Entropy of the two-species Widom–Rowlinson gas on the kagome lattice with second neighbours

The infinite kagome lattice with second neighbours has sites A, B and C in each cell (x,y). The bonds are A–B, A–B(−1,0), A–B(0,−1), A–B(−1,1), A–C, A–C(−1,0), A–C(0,−1), A–C(1,−1), B–C, B–C(1,0), B–C(0,−1), B–C(1,−1) and their translates, where a bare letter means cell 0. Each site is empty (0, with n = 0) or holds a particle a or b (n = 1). cᵢⱼ is 1 for two particles of different species and otherwise 0. The Boltzmann weight has a factor (1 − cᵢⱼ) for each bond. Z sums these weights on a box of N sites with free boundaries. Bound p = lim (ln Z)/N, the entropy per site.

Bounds are rounded outwards (lower ones down, upper ones up). Gaps and percentages come from the printed numbers.

Give the states 0, a, b independent probabilities (1/2, 1/2, 0) on every site, which breaks no exclusion. No state has an entropy above p, so p ≥ 0.6931.

Order the sites by y, then x, then letter, and write the weight as a product of one factor W per site, which depends on that site and on a few earlier ones, its shield. Summing over the last site turns its W into a number R(shield), and so on backwards, so each site multiplies Z by between min R and max R. Moving a positive factor from some sites in one W to their translates in another leaves p unchanged, and can make R more even. Each site is numbered 0, and its shield 1, 2, … is the first k of its list, but always includes those before the semicolon, with which it interacts.
A: C(−1,0), B(−1,0), C(1,−1), C(0,−1), B(0,−1); A(1,−1), C(2,−1), B(1,−1), C(−2,0)
B: A, C(1,−1), A(1,−1), C(0,−1); C(2,−1), B(−1,0), B(1,−1), C(−1,0), A(2,−1)
C: B, A, B(−1,0); C(−1,0), C(2,−1), C(1,−1), B(1,−1), C(−2,0), A(2,−1)
Shield states are listed up to permuting the species. States that break an exclusion within the shield cannot occur, and are left out.

With nothing moved, only the sites that interact with site 0 matter.
A: With the exclusion already obeyed on 1–2, 2–4, 3–5 and 4–5, W = (1 − c₀₁)(1 − c₀₂)(1 − c₀₃)(1 − c₀₄)(1 − c₀₅). The 50 sums run from R(00ab0) = 1 to R(00000) = 3.
B: With the exclusion already obeyed on 1–2, 2–3, 1–4 and 3–4, W = (1 − c₀₁)(1 − c₀₂)(1 − c₀₃)(1 − c₀₄), so R(0000) = 3, R(0a0b) = R(a0b0) = 1, and otherwise R = 2.
C: With the exclusion already obeyed on 1–2 and 2–3, W = (1 − c₀₁)(1 − c₀₂)(1 − c₀₃), so R(000) = 3, R(a0b) = 1, and otherwise R = 2.
Hence 1 × 1 × 1 ≤ e^(3p) ≤ 3 × 3 × 3, and 0.000 ≤ p ≤ 1.099.

At k = 3, move factors from 1 of B to 0 of A; 3 of B to 0 of A; 2 of B to 0 of C; 4 of B to 0 of C; 1,4 of B to 0,4 of A and 2,3 of B to 0,2 of C.
A: With the exclusion already obeyed on 1–2, 2–4, 3–5 and 4–5, W = (1 − c₀₁)(1 − c₀₂)(1 − c₀₃)(1 − c₀₄)(1 − c₀₅) · (2/3)^n₀ · (1/2)^n₀ · (5/3)^(n₀n₄). The 50 sums run from R(00ab0) = 1 to R(00000) = 1 + 2×1/3 = 5/3.
B: With the exclusion already obeyed on 1–2, 2–3, 1–4 and 3–4, W = (1 − c₀₁)(1 − c₀₂)(1 − c₀₃)(1 − c₀₄) · (3/2)^(n₁ + n₄) · 2^(n₂ − n₂n₃ + n₃) · (3/5)^(n₁n₄), so R(0000) = R(000a) = R(0a0b) = R(a000) = R(a0b0) = 3, R(00a0) = R(0a00) = R(0aa0) = 2×2 = 4, R(a00a) = 2×27/20 = 27/10, R(a0aa) = R(aa0a) = R(aaaa) = 2×27/10 = 27/5, and otherwise R = 6.
C: With the exclusion already obeyed on 1–2 and 2–3, W = (1 − c₀₁)(1 − c₀₂)(1 − c₀₃) · (1/2)^(n₀ − n₀n₂) · (2/3)^n₀, so R(00a) = R(a00) = R(a0a) = 1 + 1/3 = 4/3, R(a0b) = 1, and otherwise R = 5/3.
Hence 1 × 27/10 × 1 ≤ e^(3p) ≤ 5/3 × 6 × 5/3, and 0.331 ≤ p ≤ 0.938.

Next, arbitrary moved factors are optimized for each side separately, the lower one by a local search, which tries breaking the symmetry only up to k = 8. The upper bound is then the Markov entropy decomposition, which replaces the entropy per site by that of a site given its shield. Gaps are relative to Δ ≈ 0.702, the midpoint of the best bounds.
k | shield states | p ≥ | p ≤ | gap/Δ | time
3 | 77 | 0.693 | 0.790 | 14% | 0.6 s
4 | 87 | 0.693 | 0.754 | 8.7% | 0.5 s
5 | 159 | 0.693 | 0.752 | 8.4% | 0.6 s
6 | 336 | 0.693 | 0.725 | 4.6% | 1 s
7 | 741 | 0.693 | 0.720 | 3.8% | 4 s
8 | 1,709 | 0.693 | 0.712 | 2.7% | 17 s
9 | 3,930 | 0.693 | 0.710 | 2.4% | 14 s

Adding A(1,−1) for A, B(−1,0) for B and C(1,−1) for C at k = 6 divides the gap by 1.8, while adding C(2,−1) for B and C(2,−1) for C at k = 5 removes 3.3% of it. The local search found no better lower bound with the larger shields, to the digits shown. No lower bound in the table beats the product state's, so the result is 0.6931 ≤ p ≤ 0.710. The table's best lower bound uses factors that break the symmetry as the product state does. The symmetric ones found give only 0.621. The Bethe approximation, 0.6953, is not excluded by the bounds. At k = 6, the upper bound is 1.099 with nothing moved, 0.882 with one-site factors, 0.760 with pairs, 0.739 with triples and 0.725 with four-site factors, as with all factors.

The local distribution that attains the k = 9 upper bound has, uncertified, ⟨nᵢ⟩ = 0.466, against 0.500 in the product state. With an added weight w^(nᵢ) for each site, the bounds on p are these.
w | product state ≥ | k = 6 ≥ | k = 6 ≤
4/5 | 0.587 | 0.587 | 0.629
7/8 | 0.628 | 0.628 | 0.666
10/11 | 0.646 | 0.646 | 0.682
1 | 0.693 | 0.693 | 0.725
11/10 | 0.741 | 0.741 | 0.770
8/7 | 0.761 | 0.762 | 0.789
5/4 | 0.810 | 0.810 | 0.834